Order of two Bloch levels at k = (1/2, 1/2, 0) in a base-centred orthorhombic lattice with space group Cmm2

A particle in the infinite continuum has H = −∇² + V, with

V = 0.6 C₁ + 0.3 C₂ + 0.6 C₃
C₁ = sin z
C₂ = sin 2z
C₃ = cos x cos y sin z

The coordinates are the phases bᵢ·r of the conventional cell's reciprocal basis, so ∇² = ∂x² + 1.5∂y² + 0.5∂z², with energies in units of ħ²b₁²/2m. Reciprocal vectors G = (h, j, l) have integer entries with h + j even, and |G|² = h² + 1.5j² + 0.5l².

At Bloch vector k = (1/2, 1/2, 0), sector A is odd under (x, y, z) → (−x, −y, z). Sector B is even under (−x, −y, z). Bound their lowest levels, E_A and E_B, and Δ = E_B − E_A.

Bounds are rounded outwards (lower ones down, upper ones up). Percentages, and bounds on Δ for this V, come from the printed numbers.

Term by term V ≥ −(0.6×1 + 0.3×1 + 0.6×1) = −1.5, and subdividing the cell proves V ≥ v = −1.33.

Sector A has symmetrized waves of kinetic energy 0.625, 1.125, 1.125, …, of which 15 are needed.

function | kinetic energy t | mean square
f₁ = sin(x/2 + y/2) | 0.625 | 1/2
f₂ = sin(x/2 + y/2) sin z | 1.125 | 1/4
f₃ = sin(x/2 + y/2) cos z | 1.125 | 1/4
f₄ = sin(3x/2 − y/2) | 2.625 | 1/2
f₅ = sin(x/2 + y/2) sin 2z | 2.625 | 1/4
f₆ = sin(x/2 + y/2) cos 2z | 2.625 | 1/4
f₇ = sin(3x/2 − y/2) sin z | 3.125 | 1/4
f₈ = sin(x/2 − 3y/2) | 3.625 | 1/2
f₉ = sin(x/2 − 3y/2) sin z | 4.125 | 1/4
f₁₀ = sin(3x/2 − y/2) cos 2z | 4.625 | 1/4
f₁₁ = sin(x/2 + y/2) cos 3z | 5.125 | 1/4
f₁₂ = sin(3x/2 + 3y/2) | 5.625 | 1/2
f₁₃ = sin(x/2 − 3y/2) cos 2z | 5.625 | 1/4
f₁₄ = sin(3x/2 + 3y/2) sin z | 6.125 | 1/4
f₁₅ = sin(3x/2 + 3y/2) cos 2z | 7.625 | 1/4

C₁f₁ = f₂
C₂f₁ = f₅
C₃f₁ = −(1/4) f₂ + (1/4) f₇ − (1/4) f₉ + (1/4) f₁₄
Vf₁ = 0.45 f₂ + 0.3 f₅ + 0.15 f₇ − 0.15 f₉ + 0.15 f₁₄
C₁f₂ = (1/2) f₁ − (1/2) f₆
C₂f₂ = (1/2) f₃ − (1/2) f₁₁
C₃f₂ = −(1/8) f₁ + (1/8) f₄ + (1/8) f₆ − (1/8) f₈ − (1/8) f₁₀ + (1/8) f₁₂ + (1/8) f₁₃ − (1/8) f₁₅
Vf₂ = 0.225 f₁ + 0.15 f₃ + 0.075 f₄ − 0.225 f₆ − 0.075 f₈ − 0.075 f₁₀ − 0.15 f₁₁ + 0.075 f₁₂ + 0.075 f₁₃ − 0.075 f₁₅

So f₁ has energy θ = 0.625, and squared couplings (after normalization) w₂ = 0.45²/2 = 0.10125, w₅ = 0.3²/2 = 0.045, w₇ = 0.15²/2 = 0.01125, w₉ = 0.15²/2 = 0.01125 and w₁₄ = 0.15²/2 = 0.01125. Orthogonal to f₁ and f₂, H ≥ t + v ≥ 1.125 − 1.33 = −0.205. So E = −0.225 is a lower bound if the Schur complement of H − E on f₁ and f₂ is nonnegative. Each other function lowers that by at most the product of its couplings over t + v − E, which leaves 1/2 × [[a, b], [b, c]], with
a = 0.85 − 0.045/1.52 − 0.01125/2.02 − 0.01125/3.02 − 0.01125/5.02 ≥ 0.8088
c = 0.675 − 0.01125/0.02 − 0.0309375/1.52 − 0.005625/2.52 − 0.0028125/3.52 − 0.01125/4.02 − 0.0084375/4.52 − 0.0028125/6.52 ≥ 0.084
b = 0.225
As a > 0 and ac ≥ b², E_A ≥ −0.225. From above, f₁ + u f₂ has energy (0.625 + 0.45 u + 0.5625 u²)/(1 + 0.5 u²), and u = −0.69 gives E_A ≤ 0.471.

Sector B starts at t = 0.625, 1.125, 1.125, …, of which 15 are needed.

function | t | mean square
g₁ = cos(x/2 + y/2) | 0.625 | 1/2
g₂ = cos(x/2 + y/2) cos z | 1.125 | 1/4
g₃ = cos(x/2 + y/2) sin z | 1.125 | 1/4
g₄ = cos(3x/2 − y/2) | 2.625 | 1/2
g₅ = cos(x/2 + y/2) cos 2z | 2.625 | 1/4
g₆ = cos(x/2 + y/2) sin 2z | 2.625 | 1/4
g₇ = cos(3x/2 − y/2) sin z | 3.125 | 1/4
g₈ = cos(x/2 − 3y/2) | 3.625 | 1/2
g₉ = cos(x/2 − 3y/2) sin z | 4.125 | 1/4
g₁₀ = cos(3x/2 − y/2) cos 2z | 4.625 | 1/4
g₁₁ = cos(x/2 + y/2) cos 3z | 5.125 | 1/4
g₁₂ = cos(3x/2 + 3y/2) | 5.625 | 1/2
g₁₃ = cos(x/2 − 3y/2) cos 2z | 5.625 | 1/4
g₁₄ = cos(3x/2 + 3y/2) sin z | 6.125 | 1/4
g₁₅ = cos(3x/2 + 3y/2) cos 2z | 7.625 | 1/4

C₁g₁ = g₃
C₂g₁ = g₆
C₃g₁ = (1/4) g₃ + (1/4) g₇ + (1/4) g₉ + (1/4) g₁₄
Vg₁ = 0.75 g₃ + 0.3 g₆ + 0.15 g₇ + 0.15 g₉ + 0.15 g₁₄
C₁g₃ = (1/2) g₁ − (1/2) g₅
C₂g₃ = (1/2) g₂ − (1/2) g₁₁
C₃g₃ = (1/8) g₁ + (1/8) g₄ − (1/8) g₅ + (1/8) g₈ − (1/8) g₁₀ + (1/8) g₁₂ − (1/8) g₁₃ − (1/8) g₁₅
Vg₃ = 0.375 g₁ + 0.15 g₂ + 0.075 g₄ − 0.375 g₅ + 0.075 g₈ − 0.075 g₁₀ − 0.15 g₁₁ + 0.075 g₁₂ − 0.075 g₁₃ − 0.075 g₁₅

Here θ = 0.625, and w₃ = 0.75²/2 = 0.28125, w₆ = 0.3²/2 = 0.045, w₇ = 0.15²/2 = 0.01125, w₉ = 0.15²/2 = 0.01125 and w₁₄ = 0.15²/2 = 0.01125. Keeping g₁ and g₃, with E = −0.24 below 1.125 − 1.33:
a = 0.865 − 0.045/1.535 − 0.01125/2.035 − 0.01125/3.035 − 0.01125/5.035 ≥ 0.824
c = 0.6825 − 0.01125/0.035 − 0.0759375/1.535 − 0.005625/2.535 − 0.0028125/3.535 − 0.01125/4.035 − 0.0084375/4.535 − 0.0028125/6.535 ≥ 0.303
b = 0.375
As a > 0 and ac ≥ b², E_B ≥ −0.24. From above, g₁ + u g₃ has energy (0.625 + 0.75 u + 0.5625 u²)/(1 + 0.5 u²), and u = −0.9 gives E_B ≤ 0.29.

So far −0.711 ≤ Δ ≤ 0.515, which leaves the order open. Now let P project on a sector's n functions of least kinetic energy, listed above or not. Ritz's upper bound ignores the rest. Schur's lower bound keeps the couplings to them, but lowers V to −1.33 among them. Aronszajn's lowers W = V + 1.33 ≥ 0 to WP(PWP)⁻¹PW, and also bounds the second level, which Temple's inequality needs.

sector | n | Ritz (upper) | Schur | Aronszajn | Temple | (upper − best lower)/splitting | time
A | 1 | 0.63 | −0.32 | −0.25 | no bound | 446% | 4 ms
A | 3 | 0.464 | 0.381 | 0.389 | 0.277 | 38% | 4 ms
A | 8 | 0.433 | 0.421 | 0.421 | 0.371 | 6.1% | 4 ms
A | 18 | 0.4262 | 0.4234 | 0.4235 | 0.4054 | 1.4% | 5 ms
A | 41 | 0.4240116 | 0.4240021 | 0.4240023 | 0.4238490 | 0.0047% | 7 ms
A | 93 | 0.42400316 | 0.42400312 | 0.42400312 | 0.42400205 | 2.0×10⁻⁵% | 18 ms
B | 1 | 0.63 | −0.48 | −0.30 | no bound | 471% | 4 ms
B | 3 | 0.281 | 0.178 | 0.194 | 0.068 | 44% | 3 ms
B | 8 | 0.238 | 0.223 | 0.224 | 0.177 | 7.1% | 4 ms
B | 18 | 0.2290 | 0.2262 | 0.2263 | 0.2124 | 1.4% | 5 ms
B | 41 | 0.226755 | 0.226741 | 0.226741 | 0.226585 | 0.0071% | 7 ms
B | 93 | 0.22674280 | 0.22674273 | 0.22674273 | 0.22674150 | 3.5×10⁻⁵% | 16 ms

Hence −0.19726043 ≤ Δ ≤ −0.19726032, and B is lower. Among all the levels at this k (uncertified), E_A is band 2 and E_B is band 1.

First-order perturbation theory gives Δ = 0, missing the splitting. Second order gives 0.625 − 0.10125/0.5 − 0.045/2 − 0.01125/2.5 − 0.01125/3.5 − 0.01125/5.5 ≈ 0.3902 for A, which is provably too low, by about 17% of |Δ|. For B it gives 0.625 − 0.28125/0.5 − 0.045/2 − 0.01125/2.5 − 0.01125/3.5 − 0.01125/5.5 ≈ 0.0302, which is provably too low, by about 99.6% of |Δ|.

By Hellmann–Feynman, ⟨C⟩ is a level's slope in that term's amplitude. Every term has mean 0 in f₁ and g₁. The means in the converged states are uncertified, and the last column is proved.

term | mean in state A | in state B | Δ without the term
C₁ | −0.60 | −0.70 | [−0.000001, 0.000001]
C₂ | −0.19 | −0.20 | [−0.197, −0.196]
C₃ | 0.11 | −0.22 | [−0.000001, 0.000001]